Casimir bounds for Fe₁₁ as a polyhedron of 10 triangles and 4 quadrilaterals

All 11 sites are Fe³⁺ (s = 5/2). H = Σ J Sᵢ·Sⱼ over 23 bonds (model values, cm⁻¹):
J = 60 on 1–2, 1–6, 2–3, 3–4, 3–8, 3–9, 4–5, 5–6, 6–7, 6–10
J = 10 on 1–10, 2–9, 3–6, 4–8, 5–7, 7–8, 7–10, 7–11, 8–9, 8–11, 9–10, 9–11, 10–11
Bound E₀, the lowest of its 3.6×10⁸ energies, by splitting H into solvable pieces.

Bounds, including those in the coupled state's steps, are rounded outwards (lower ones down, upper ones up). Gaps, the slack and its shares come from the printed numbers.

If H is a sum of pieces, E₀ is at least the sum of their lowest eigenvalues. S(A) sums the spins on the sites A, so S(A)² = Σ s(s+1) + 2Σ Sᵢ·Sⱼ. Two such spins of sizes a and b, coupled to c (written a ⊗ b → c), have S(A)·S(B) = [c(c+1) − a(a+1) − b(b+1)]/2. Images are under the 4 symmetries generated by (1 2)(3 6)(4 5)(7 8)(9 10) and (1 4)(2 5)(3 6)(7 9)(8 10).

Minimizing each bond, E₀ ≥ −10×60×(5/2)×(5/2 + 1) − 13×10×(5/2)×(5/2 + 1) = −6387.5. That would need S₃·S(2,4,6,8,9) = −5×8.75 = −43.75, below its minimum −33.75.

A star is a site with some of its neighbours. A linear program shares the couplings among stars:
  5 S₃·S(2,4,6,8,9) ≥ −5×(5/2)×(25/2 + 1) = −168.75; likewise S₆·S(1,3,5,7,10)
  5 S₇·S(5,6,8,10,11) ≥ −5×(5/2)×(25/2 + 1) = −168.75; likewise S₈·S(3,4,7,9,11), S₉·S(2,3,8,10,11) and S₁₀·S(1,6,7,9,11)
  50 S₃·S(2,4,8,9) ≥ −50×(5/2)×(10 + 1) = −1375; likewise S₆·S(1,5,7,10)
  5 S₁₁·S(7,8,9,10) ≥ −5×(5/2)×(10 + 1) = −137.5
  5 S₁·S(2,6,10) ≥ −5×(5/2)×(15/2 + 1) = −106.25; likewise S₂·S(1,3,9), S₄·S(3,5,8) and S₅·S(4,6,7)
  50 S₁·S₂ ≥ −50×(5/2)×(5/2 + 1) = −437.5; likewise S₄·S₅
Pairs in several pieces get their full J: 50 + 2×5 = 60 on 1–2, 1–6, 3–8; 2×5 = 10 on 1–10, 3–6, 7–8, 7–10, 7–11 (and pairs equivalent by symmetry). So E₀ ≥ −2×168.75 − 4×168.75 − 2×1375 − 137.5 − 4×106.25 − 2×437.5 = −5200. No weights do better: ⟨Sᵢ·Sⱼ⟩ = −8.75 on 1–2, 4–5; −6.25 on 1–6, 1–10, 2–3, 2–9, 3–4, 3–6, 4–8, 5–6, 5–7, 7–10, 8–9; −7.5 on 3–8, 3–9, 6–7, 6–10; −6.875 on 7–8, 7–11, 8–11, 9–10, 9–11, 10–11 obeys all such inequalities at this energy. But it makes S(3,8,9)² = 26.25 + 2×(−2×7.5 − 6.25) = −16.25, below its minimum 0.75.

Adding triangles:
  2.5 S₃·S(2,6,8,9) ≥ −2.5×(5/2)×(10 + 1) = −68.75; likewise S₃·S(4,6,8,9), S₆·S(1,3,7,10) and S₆·S(3,5,7,10)
  17.5 S₃·S(2,8,9) ≥ −17.5×(5/2)×(15/2 + 1) = −371.875; likewise S₃·S(4,8,9), S₆·S(1,7,10) and S₆·S(5,7,10)
  30 S₁·S(2,6) ≥ −30×(5/2)×(5 + 1) = −450; likewise S₂·S(1,3), S₄·S(3,5) and S₅·S(4,6)
  5 S(1,6,10)² ≥ 5×(1/2)×(3/2) = 3.75; likewise S(2,3,9)², S(3,4,8)² and S(5,6,7)²
  5 S(3,8,9)² ≥ 5×(1/2)×(3/2) = 3.75; likewise S(6,7,10)²
  5 S(7,8,11)² ≥ 5×(1/2)×(3/2) = 3.75; likewise S(9,10,11)²
Pairs in several pieces get their full J: 2×30 = 60 on 1–2; 30 + 17.5 + 10 + 2.5 = 60 on 1–6; 4×2.5 = 10 on 3–6; 2×17.5 + 2×10 + 2×2.5 = 60 on 3–8 (and pairs equivalent by symmetry). Subtract the squares' s(s+1) terms, 120×8.75 = 1050. So E₀ ≥ −4×68.75 − 4×371.875 − 4×450 + 4×3.75 + 2×3.75 + 2×3.75 − 1050 = −4582.5. Bicliques such as S(7,9)·S(8,10,11) gain nothing.

S(A)², S(B)² and S(A)·S(B) commute, so mixed pieces are solvable too, bonded or not:
  5 S₃·S(2,4,6,8,9) ≥ −5×(5/2)×(25/2 + 1) = −168.75; likewise S₆·S(1,3,5,7,10)
  55 S₃·S(2,4,8,9) + 5 S(2,4,8,9)² is least at 5/2 ⊗ 10 → 15/2: 55×(−27.5) + 5×110 = −962.5 [2 images]
  5 S(7,8,11)² ≥ 5×(1/2)×(3/2) = 3.75; likewise S(9,10,11)²
  60 S₁·S₂ ≥ −60×(5/2)×(5/2 + 1) = −525; likewise S₄·S₅
  −10 S₁·S₅ ≥ −10×(5/2)×(5/2) = −62.5; likewise S₂·S₄
  −10 S₁·S₇ ≥ −10×(5/2)×(5/2) = −62.5; likewise S₂·S₈, S₄·S₉ and S₅·S₁₀
Pairs in several pieces get their full J: 10 − 10 = 0 on 1–5, 1–7; 55 + 5 = 60 on 1–6, 3–8; 2×5 = 10 on 3–6 (and pairs equivalent by symmetry). Subtract the squares' s(s+1) terms, 70×8.75 = 612.5. So E₀ ≥ −2×168.75 − 2×962.5 + 2×3.75 − 2×525 − 2×62.5 − 4×62.5 − 612.5 = −4292.5.

Any state's mean energy bounds E₀ from above. A collinear state with 2, 4, 6, 8, 9 down frustrates 1–10, 2–9, 4–8, 5–7, 7–10, 7–11, 8–9, 10–11 and gives −10×375 − 5×62.5 + 8×62.5 = −3562.5. In a coupled state Sᵢ acts as gᵢS(A) (projection theorem), with g = 1 at first. Joining A to B adds the energy K times the product S(A)·S(B), where K = Σ J gᵢgⱼ over the bonds between them:
  Align S(1,5,7,10) to 10: g = 1/4, inner bonds 3×10×6.25 = 187.5.
  Align S(2,4,8,9) to 10: g = 1/4, inner bonds 3×10×6.25 = 187.5.
  S(2,4,8,9) with S₃, 10 ⊗ 5/2 → 15/2: product (63.75 − 110 − 8.75)/2 = −27.5, K = 4×60×(1/4) = 60, energy −1650; g scales by (110 − 27.5)/63.75 = 22/17 and −5/17.
  S(1,5,7,10) with S₆, 10 ⊗ 5/2 → 15/2: product (63.75 − 110 − 8.75)/2 = −27.5, K = 4×60×(1/4) = 60, energy −1650; g scales by (110 − 27.5)/63.75 = 22/17 and −5/17.
  S(1,5,6,7,10) with S(2,3,4,8,9), 15/2 ⊗ 15/2 → 1: product (2 − 63.75 − 63.75)/2 = −62.75, K = 2×60×(11/34)×(11/34) + 10×(−5/17)×(−5/17) + 2×10×(11/34)×(11/34) = 4485/289, energy < −973.8; g scales by 1/2 and 1/2.
  S(1…10) with S₁₁, 1 ⊗ 5/2 → 3/2: product (3.75 − 2 − 8.75)/2 = −3.5, K = 4×10×(11/68) = 110/17, energy −385/17.
So E₀ ≤ 2×187.5 − 2×1650 − 973.8 − 385/17 < −3921.4, with S = 3/2.

method | certified E₀ | relative gap to −4038.8
23 bonds | ≥ −6387.5 | 58%
+ 183 stars | ≥ −5200.0 | 29%
+ 10 triangles | ≥ −4582.5 | 13%
+ 19 bicliques | ≥ −4582.5 | 13%
14 pieces as above | ≥ −4292.5 | 6.3%
best mixed pieces found on pairs, ≤ 6 connected sites, stars or bicliques (0.2 s) | ≥ −4239.7 | 5.0%
SDP, ⟨O†O⟩ ≥ 0 for O linear in the spins (18 moments, <0.1 s) | ≥ −5030.7 | 25%
SDP, O quadratic (436 moments, 0.5 s) | ≥ −4049.6 | 0.27%
collinear | ≤ −3562.5 | 12%
coupled | ≤ −3921.4 | 2.9%
matrix-product state (80 multiplets kept, S = 1/2, 3 s) | ≤ −4038.8 | 0

Uncertified ⟨Sᵢ·Sⱼ⟩, averaged over images, in the matrix-product state (coupled state in brackets): −7.63 (−6.57) on 1–2, −6.53 (−6.88) on 1–6, 5.70 (6.25) on 1–10, −5.55 (−5.43) on 3–6, −6.86 (−6.88) on 3–8, −6.16 (−6.57) on 7–8, 6.17 (6.25) on 7–10, −2.04 (−0.57) on 7–11. The last split's slack, −4038.8 + 4292.5 = 253.7, divides among its pieces by how far their means in that state (from unrounded correlations) exceed their minima:
piece | mean | minimum | share with images
60 S₁·S₂ | −458 | −525 | 53%
5 S(7,8,11)² | 29 | 3.75 | 20%
55 S₃·S(2,4,8,9) + 5 S(2,4,8,9)² | −949.7 | −962.5 | 10%
−10 S₁·S₇ | −57.8 | −62.5 | 7%
5 S₃·S(2,4,6,8,9) | −161.7 | −168.75 | 6%
−10 S₁·S₅ | −57.1 | −62.5 | 4%